Ground-state bootstrap of three planar rotors with chiral coupling

The angles φⱼ have period 2π, and nⱼ = −i ∂/∂φⱼ has no cut-off. H = n₁² + n₂² + 2n₃² + V, with
  V = 0.5 sin(φ₁ − φ₃) − 4 cos 2φ₂ + 0.5 sin(φ₂ − φ₃).
Bound the ground energy E₀ on both sides.

Bounds are rounded outwards (lower ones down, upper ones up). Gaps and growth factors come from the printed numbers.

The ground state is invariant under (φ₁, φ₂, φ₃) → (−φ₁, −φ₂, −φ₃ + π) and (φ₁, φ₂, φ₃) → (φ₁ + π, φ₂ + π, φ₃ + π). For an angle θ, write i[H, θ] = 2κm with [θ, m] = i, and V′ = i[m, V]. The stationarity of m sin tθ is the recursion 2κt⟨m cos tθ m⟩ = ⟨V′ sin tθ⟩ − ½κt³⟨cos tθ⟩. For instance, at t = 1:
  θ = φ₁ − φ₃: κ = 3, m = (n₁ − 2n₃)/3, V′ = (3 cos(φ₁ − φ₃) + 2 cos(φ₂ − φ₃))/6
    ⟨m cos θ m⟩ = (−18⟨cos(φ₁ − φ₃)⟩ + 2⟨sin(φ₁ − φ₂)⟩ + 3⟨sin(2φ₁ − 2φ₃)⟩ + 2⟨sin(φ₁ + φ₂ − 2φ₃)⟩)/72
  θ = 2φ₂: κ = 4, m = 0.5n₂, V′ = 4 sin 2φ₂ + 0.25 cos(φ₂ − φ₃)
    ⟨m cos θ m⟩ = (16 − 16⟨cos 2φ₂⟩ + ⟨sin(φ₂ + φ₃)⟩ − 16⟨cos 4φ₂⟩ + ⟨sin(3φ₂ − φ₃)⟩)/64
  θ = φ₂ − φ₃: κ = 3, m = (n₂ − 2n₃)/3, V′ = (2 cos(φ₁ − φ₃) + 16 sin 2φ₂ + 3 cos(φ₂ − φ₃))/6
    ⟨m cos θ m⟩ = (−2⟨sin(φ₁ − φ₂)⟩ + 16⟨cos(φ₂ + φ₃)⟩ − 18⟨cos(φ₂ − φ₃)⟩ + 2⟨sin(φ₁ + φ₂ − 2φ₃)⟩ − 16⟨cos(3φ₂ − φ₃)⟩ + 3⟨sin(2φ₂ − 2φ₃)⟩)/72

For a real periodic F, H is the local energy ε = (H exp F)/exp F plus a positive form in the operators ∂ⱼ − ∂ⱼF. Take
  F = −0.15 sin(φ₁ − φ₃) + 0.58 cos 2φ₂ − 0.09 sin(φ₂ − φ₃)
  ∂₁F = −0.15 cos(φ₁ − φ₃)
  ∂₂F = −1.16 sin 2φ₂ − 0.09 cos(φ₂ − φ₃)
  ∂₃F = 0.15 cos(φ₁ − φ₃) + 0.09 cos(φ₂ − φ₃)
  ε = −0.7187 + 0.05 sin(φ₁ − φ₃) − 0.027 cos(φ₁ − φ₂) − 1.68 cos 2φ₂ − 0.1044 sin(φ₂ + φ₃) + 0.23 sin(φ₂ − φ₃) − 0.03375 cos(2φ₁ − 2φ₃) − 0.027 cos(φ₁ + φ₂ − 2φ₃) + 0.6728 cos 4φ₂ − 0.1044 sin(3φ₂ − φ₃) − 0.01215 cos(2φ₂ − 2φ₃)
A sum of squares proves ε ≥ −2.28, so E₀ ≥ −2.28. With more harmonics,
  F = −0.14 sin(φ₁ − φ₃) + 0.74 cos 2φ₂ + 0.04 sin(φ₂ + φ₃) − 0.13 sin(φ₂ − φ₃) − 0.04 cos 4φ₂ + 0.01 sin(3φ₂ − φ₃)
  ε = −1.1657 − 0.0112 cos(φ₁ + φ₂) + 0.08 sin(φ₁ − φ₃) − 0.0364 cos(φ₁ − φ₂) − 0.8019 cos 2φ₂ − 0.0772 sin(φ₂ + φ₃) + 0.1248 sin(φ₂ − φ₃) − 0.0052 cos 2φ₃ − 0.0294 cos(2φ₁ − 2φ₃) − 0.0364 cos(φ₁ + φ₂ − 2φ₃) − 0.0112 cos(φ₁ − φ₂ − 2φ₃) + 0.0028 cos(φ₁ − 3φ₂) + 0.4548 cos 4φ₂ + 0.08 sin(3φ₂ + φ₃) − 0.0888 sin(3φ₂ − φ₃) − 0.0024 cos(2φ₂ + 2φ₃) − 0.02575 cos(2φ₂ − 2φ₃) + 0.0028 cos(φ₁ + 3φ₂ − 2φ₃) − 0.2368 cos 6φ₂ − 0.0064 sin(5φ₂ + φ₃) + 0.0652 sin(5φ₂ − φ₃) + 0.0065 cos(4φ₂ − 2φ₃) + 0.0128 cos 8φ₂ − 0.0048 sin(7φ₂ − φ₃) − 0.00055 cos(6φ₂ − 2φ₃)
Now ε ≥ −1.93, so E₀ ≥ −1.93.

At level L, an operator O combines products of up to L of V's exponentials, and of up to L − 1 with one nⱼ. Every state has ⟨O†O⟩ ≥ 0, and the ground state is stationary and has ⟨O†[H, O]⟩ ≥ 0 too. The least and greatest ⟨H⟩ that they allow bound E₀, by exactly checked semidefinite duals. The gap is from the lower bound to the best trial energy, relative to the energy gained from V, −E₀ ≈ 1.61.

L | operators | lower, from ⟨O†O⟩ alone | lower | upper | gap | seconds
1 | 10 | −2.09 | −1.89 | none | 0.18 | 0.08
2 | 46 | −1.651 | −1.6114 | 5.28 | 0.0025 | 1

Trial states give E₀ ≤ −1.525 (a product state) and E₀ ≤ −1.6074 (all |nⱼ| ≤ 9). With constraints left out at level 2:

restriction | lower | distance from the best trial energy grows by
no exponential multiplies an nⱼ | −1.677 | ×17
⟨O†[H, O]⟩ ≥ 0 only at level 1, stationarity kept | −1.648 | ×10
no product of two exponentials | −1.671 | ×16
no new operator uses φ₁ − φ₃ | −1.622 | ×3.7
no new operator uses φ₂ − φ₃ | −1.634 | ×6.7

The constraints bound other means too. The last two columns are uncertified.

mean of | certified at level 2, with ⟨H⟩ ≤ the trial energy | an optimum of ⟨O†O⟩ ≥ 0 at level 1 | product state
sin(φ₁ − φ₃) | [−0.197, −0.162] | −0.34 | −0.020
sin(φ₂ − φ₃) | [−0.242, −0.189] | −0.40 | −0.15
cos 2φ₂ | [0.606, 0.634] | 0.66 | 0.63
n₁² | [0.014, 0.030] | 0.044 | 0.0050
n₁n₂ | [−0.0034, 0.0030] | −0.00018 | 0 within 10⁻⁴
n₃² | [0.032, 0.048] | 0.055 | 0.021

Second-order perturbation theory gives −2.083, which is provably too low. The harmonic approximation min V + ½Σω, with min V ≈ −5 and ω ≈ 0.66, 2.12, 5.75, gives −0.735, which is provably too high.